Counting the vibrational levels of ⁹Be–⁴⁰Ar

Let ρ = r/(4.3 Å) > 0 be the scaled separation in ⁹Be–⁴⁰Ar, and u = 1/ρ. Without rotation, in cm⁻¹,

H = −B d²/dρ² + V, B = 0.124, V = −58.8u⁶ − 141.4u⁸ + 144.3u¹⁰.

B belongs to the reduced mass 7.354 daltons. V was fitted to counterpoise-corrected CCSD(T) energies in a diffuse triple-zeta basis from 3.7 to 9.7 Å (rms error 3% of the depth), so its coefficients are not the true long-range constants. The rounded numbers define H, whose continuum starts at 0.

Bound the number N of negative eigenvalues, and the scattering length of this model. All claims are about this model, not about experiment.

Bounds on the scattering length, and figures marked "at least" or "at most", are rounded outwards (lower ones down, upper ones up).

The substitution ψ(ρ) = ρφ(u) turns ⟨H⟩/B into ∫(φ′² + qφ²)du, where bound states have φ(0) = 0, and

q = V/(Bu⁴) ≈ −474.2u² − 1140u⁴ + 1164u⁶.

The long tail is now a finite well, since q ≥ 0 beyond u ≈ 1.13783. Bargmann's bound is the integral of u|q| over that well, about 198.7 + 412.41 − 408.66 = 202.45, so N ≤ 202.

The curve Au¹⁰ − Cu⁶ is solvable at zero energy, by u·exp(−√(A/B)u⁴/4) times Laguerre polynomials, and gains a level each time C/√(AB) passes 5, 13, 21, …. It lies under V for A = 71 and C = 127, as 68.2 − 141.4u² + 73.3u⁴ ≥ 0. Then C/√(AB) = 42.80, so N ≤ 5.

By Sturm's oscillation theorem, N is the number of nodes of the solution of φ″ = qφ that decays into the repulsive wall; it need not vanish at u = 0. Enclose q between staircases and integrate from a point beyond which q ≥ 0. The higher staircase, started with φ = 0, raises H and can only lose nodes. The lower one, started with φ′ = 0, can only gain them. On 5 steps of 0.23, with the phase 0.23√(−q) of each step in units of π:

u | q at most | phase | nodes so far | q at least | phase | nodes so far
1.15 to 0.92 | 71 | – | 0 | −513 | 1.66 | 2
0.92 to 0.69 | −358 | 1.39 | 1 | −514 | 1.66 | 3
0.69 to 0.46 | −140 | 0.87 | 2 | −359 | 1.39 | 5
0.46 to 0.23 | −28 | 0.39 | 3 | −141 | 0.87 | 6
0.23 to 0 | 0 | – | 3 | −29 | 0.39 | 6

These staircases give 3 ≤ N ≤ 6. Once the two counts agree, no level crosses zero between the staircases, and the scattering length −4.3φ′(0)/φ(0) Å lies between theirs. Starting from u = 1.4:

steps | N | scattering length (Å) | time
16 | 4 to 5 | no bound | 20 ms
64 | 4 to 5 | no bound | 70 ms
256 | 5 | [25, 40] | 10 ms
1024 | 5 | [29.2, 32.4] | 50 ms
4096 | 5 | [30.29, 31.08] | 200 ms
16384 | 5 | [30.58, 30.78] | 800 ms

So ⁹Be–⁴⁰Ar has exactly 5 vibrational levels in this model. Bargmann's integral is 40.5 times that, and the solvable curve is sharp. The semiclassical count, the integer part of ∫√(−q)du/π + 3/8 = 5.136, is right. Gribakin and Flambaum's estimate of the length is 9.59125(1 − tan 4.6359458π) = 30.666 Å, which is not excluded. Some other isotopes, with 16384 steps:

pair | B | semiclassical | N | scattering length (Å)
⁹Be–³⁶Ar | 0.1265 | 5.09 | 5 | [42.58, 43.03]
⁹Be–³⁸Ar | 0.1252 | 5.11 | 5 | [35.17, 35.46]

Gaps and ratios use the printed bounds unless stated. Intermediate decimals and uncertified values are each rounded from full precision.